Lowest level of a polyomino of 13 squares with free and repulsive walls

· · A B · ·
C · D E F ·
G H I J K L
· · · M · ·

In the union of these 13 unit squares, a particle has the energy ∫|∇ψ|² + ∮αψ², so that ∂ψ/∂n + αψ = 0 on the boundary. Here α = 5 along the right of C, the top of C and the right of F; and α = 0 (free, or Neumann) on every other wall. Bound the lowest eigenvalue λ, in the continuum. Where is the coarse lower bound's slack?

Bounds are rounded outwards (lower ones down, upper ones up). Gaps come from the printed bounds.

A constant ψ gives λ ≤ (5×3)/13 = 15/13. Along a straight run of squares, the energy per unit probability is at least the lowest level of an interval with the same length and end coefficients.

direction | runs | length | α at the ends | level ≥
along x | AB | 2 | 0, 0 | 0
along x | C | 1 | 0, 5 | 1.726
along x | DEF | 3 | 0, 5 | 0.241
along x | GHIJKL | 6 | 0, 0 | 0
along x | M | 1 | 0, 0 | 0
along y | ADI | 3 | 0, 0 | 0
along y | BEJM | 4 | 0, 0 | 0
along y | CG | 2 | 0, 5 | 0.510
along y | FK | 2 | 0, 0 | 0
along y | H, L | 1 | 0, 0 | 0

No square's two runs are cheaper than A's, so slicing gives only λ ≥ 0.

From above, try a piecewise bilinear ψ with these corner values:

 ·  · 20 19 19  ·  ·
 1  0 19 18 15  1  ·
 4  4 15 17 13  6 10
 5  8 13 16 15 11  9
 ·  ·  · 17 17  ·  ·

Summed over A to M, ∫|∇ψ|² = (12 + 60 + 76 + 48 + 88 + 724 + 60 + 426 + 52 + 48 + 264 + 66 + 16)/6 = 970/3 and ∫ψ² = (13002 + 11370 + 220 + 10734 + 8974 + 3106 + 1020 + 3804 + 8398 + 8394 + 4686 + 2940 + 9514)/36 = 43081/18. The integral of ψ² is 20 where α = 5. So λ ≤ 7620/43081 ≤ 0.1769.

Hersch's method gives each shared edge its own number p, and adds p∫ψ² over that edge to the energy on one side and −p∫ψ² on the other, which changes nothing in total. Each square then separates into intervals with these Robin coefficients at their ends (α at walls), and λ is at least the lowest square's level. The table gives each interval's two coefficients and its ground state, with rounded constants and coordinates measured within the square, and adds up the exact levels, each rounded down.

square | x ends: ground state | y ends: ground state | level ≥
A | (0, 0.06): cos(0.243x) | (0.06, 0): cos(0.243(1−y)) | 0.058 + 0.058 = 0.116
B | (−0.06, 0): cosh(0.247(1−x)) | (0.19, 0): cos(0.423(1−y)) | −0.062 + 0.178 = 0.116
C | (0, 5): cos(1.31x) | (−1.39, 5): sinh(1.26(1−y) + 0.26) | 1.726 − 1.597 = 0.129
D | (0, 0.05): cos(0.222x) | (0.14, −0.06): cos(0.264y − 0.49) | 0.049 + 0.069 = 0.118
E | (−0.05, 0.46): cos(0.583x + 0.086) | (−0.02, −0.19): cosh(0.471y − 0.043) | 0.339 − 0.222 = 0.117
F | (−0.46, 5): sin(0.927(1−x) + 0.18) | (−0.6, 0): cosh(0.861(1−y)) | 0.858 − 0.742 = 0.116
G | (0, −0.64): cosh(0.896x) | (0, 1.39): cos(0.964y) | −0.803 + 0.929 = 0.126
H | (0.64, −0.31): sin(0.344x + 0.49) | (0, 0): 1 | 0.118
I | (0.31, −0.01): cos(0.519x − 0.54) | (0, −0.14): cosh(0.383y) | 0.269 − 0.147 = 0.122
J | (0.01, 0.24): cos(0.482x − 0.021) | (−0.12, 0.02): cosh(0.325(1−y) + 0.062) | 0.232 − 0.106 = 0.126
K | (−0.24, −0.12): cosh(0.612(1−x) − 0.20) | (0, 0.6): cos(0.705y) | −0.376 + 0.497 = 0.121
L | (0.12, 0): cos(0.340(1−x)) | (0, 0): 1 | 0.115
M | (0, 0): 1 | (0, 0.12): cos(0.340y) | 0.115

Hence λ ≥ 0.115, set by L and M. Subdividing tightens this. Each row below uses the optimal p on its grid for the lower bound, and Rayleigh–Ritz with piecewise biquadratic functions for the upper one. Graded parts grow as 1:3:5:… from both ends.

parts per side | numbers p | functions | lower | upper | gap/upper | time
1 | 15 | 75 | 0.119 | 0.151 | 21% | 5 ms
2 equal | 82 | 253 | 0.131 | 0.146 | 10% | 10 ms
4 graded | 372 | 921 | 0.1390 | 0.1433 | 3.0% | 30 ms
8 graded | 1576 | 3505 | 0.1416 | 0.1429 | 0.91% | 0.1 s
16 graded | 6480 | 13665 | 0.14244 | 0.14274 | 0.21% | 0.4 s

With undivided squares, the best p makes all 13 levels equal, and their Lagrange multipliers act as probabilities. On the best trial state the 13 inequalities have a total slack of 0.14274 − 0.119 ≈ 0.024. The shares, uncertified, are:

square | multiplier | trial probability | slack
A | 12.8% | 13.8% | 0.2%
B | 11.9% | 12.3% | 3.7%
D | 11.3% | 11.6% | 1.9%
M | 11.1% | 11.6% | 0.7%
J | 9.3% | 9.7% | 1.3%
E | 9.3% | 9.6% | 1.5%
I | 9.0% | 9.4% | 1.3%
K | 7.1% | 6.2% | 20.8%
L | 7.7% | 5.5% | 9.2%
H | 5.1% | 5.0% | 10.7%
F | 3.2% | 3.4% | 32.5%
G | 1.9% | 1.7% | 3.7%
C | 0.3% | 0.2% | 12.5%